An image state outside a metal in a parallel magnetic field

The image charge is 1, and its plane lies β = 3 behind the wall, so v = 0.25/(z + 3). In atomic units H = −½ d²/dz² + V on the continuum z > 0, with a hard wall at 0 and V = −v + 0.00005z², for B = 0.01 and an orbit centred on the wall. Enclose E, the lowest level.

Bounds are rounded outwards (lower ones down, upper ones up), and coefficients so as to lower each tangent and raise the parabola; even an exact value may get a small safety margin. Gaps and percentages come from the printed numbers.

Near 0, v ≈ 1/12 − (1/36)z, and far out v ≈ 0.25/z − 0.75/z². Since V ≥ −0.25/z, the Coulomb level with no nodes, n = 1, gives E ≥ −0.25²/(2·1²) = −1/32. V is convex in 1/z, so it lies above its tangent at z = 6.7, −0.00124 − 0.1494/z. Hence E ≥ −0.00124 − 0.1494²/(2·1²) ≥ −0.01241. V is concave in z², so it lies below the parabola −0.02759 + 0.0001343z² that touches at z = 9.5. Its frequency is ω = √0.0002686, so E ≤ −0.02759 + 1.5ω ≤ −0.003.

The positive function ψ = z (z + 21)^(7.77) exp(−0.419z) has
  Hψ/ψ = V − 0.0877805 + 0.049/z + 3.62563/(z + 21) − 26.30145/(z + 21)².
Interval arithmetic shows that this exceeds −0.0077 everywhere, so by Barta's theorem E does too.
Some values, each from the unrounded v:
z | z·v | V | tangent | parabola | Hψ/ψ
0.3 | 0.0227 | −0.0758 | −0.499 | −0.0276 | 0.112
0.9 | 0.0577 | −0.0641 | −0.167 | −0.0275 | 0.0133
2 | 0.100 | −0.0498 | −0.0759 | −0.0271 | −0.00516
4 | 0.143 | −0.0349 | −0.0386 | −0.0254 | −0.00750
7 | 0.175 | −0.0226 | −0.0226 | −0.0210 | −0.00739
9 | 0.188 | −0.0168 | −0.0178 | −0.0167 | −0.00749
10 | 0.192 | −0.0142 | −0.0162 | −0.0142 | −0.00752
20 | 0.217 | 0.00913 | −0.00871 | 0.0261 | −0.00342
40 | 0.233 | 0.0742 | −0.00498 | 0.187 | 0.0400

Temple's E ≥ ⟨H⟩ − variance/(ρ − ⟨H⟩) needs a floor ρ under all but one level. The tangent at z = 12, with n = 2, gives 0.01826 − 0.3329²/(2·2²) ≥ 0.0044. Counting nodes in a staircase below V gives ρ = 0.0178. The trial φ = z (1 + 0.24z)exp(−0.24z) has Hφ = z (0.0864 − 0.006912z)exp(−0.24z) + Vφ, so ⟨H⟩ ≈ 0.012343 − 0.024176 + 0.005022 = −0.006811, the first term being kinetic, with variance 1.03e-5. Subtracting 1.03e-5/0.0246 gives E ≥ −0.00723.

Lehmann's and Ritz's bounds from z (1 + αz)exp(−αz), with a geometric sequence of α chosen afresh in each row. The moments (uncertified) are Ritz's, and the variance is that of the mixture with the highest Temple bound. Gaps are relative to the last ⟨v⟩.
functions | first α | ratio | ⟨z⟩ | ⟨v⟩ | variance | lower | upper | gap/⟨v⟩ | seconds, given the α
1 | 0.24 | – | 8.93 | 0.0242 | 1.0e-5 | −0.00723 | −0.00681 | 0.017 | 0.007
2 | 0.17 | 1.2 | 8.82 | 0.0241 | 7.3e-6 | −0.00708 | −0.00694 | 0.0058 | 0.009
3 | 0.2 | 1.2 | 8.69 | 0.0243 | 1.8e-6 | −0.007046 | −0.007003 | 0.0018 | 0.01
5 | 0.2 | 1.2 | 8.67 | 0.0243 | 2.9e-7 | −0.0070232 | −0.0070153 | 3.3e-4 | 0.01
8 | 0.2 | 1.2 | 8.67 | 0.0243 | 2.6e-8 | −0.00701718 | −0.00701687 | 1.3e-5 | 0.02
12 | 0.09 | 1.2 | 8.67 | 0.0243 | 4.5e-10 | −0.007016938 | −0.007016924 | 5.8e-7 | 0.03

So −0.007016938 ≤ E ≤ −0.007016924. Half of the variance comes from z < 19 with one function, and from z < 32 with 12. Relative to ⟨v⟩, the earlier lower bounds fall short of the best upper one by 99.7% (Coulomb), 22% (tangent) and 2.8% (Barta).

Varying B:
B | tangent | parabola | lower | upper
0.0035 | −0.01459 | −0.00796 | −0.011903 | −0.011902
0.007 | −0.01362 | −0.00556 | −0.009580 | −0.009578
0.01 | −0.01241 | −0.003 | −0.007017 | −0.007016
0.014 | −0.01045 | 0.00092 | −0.003113 | −0.003111
0.028 | −0.00147 | 0.01687 | 0.012815 | 0.012816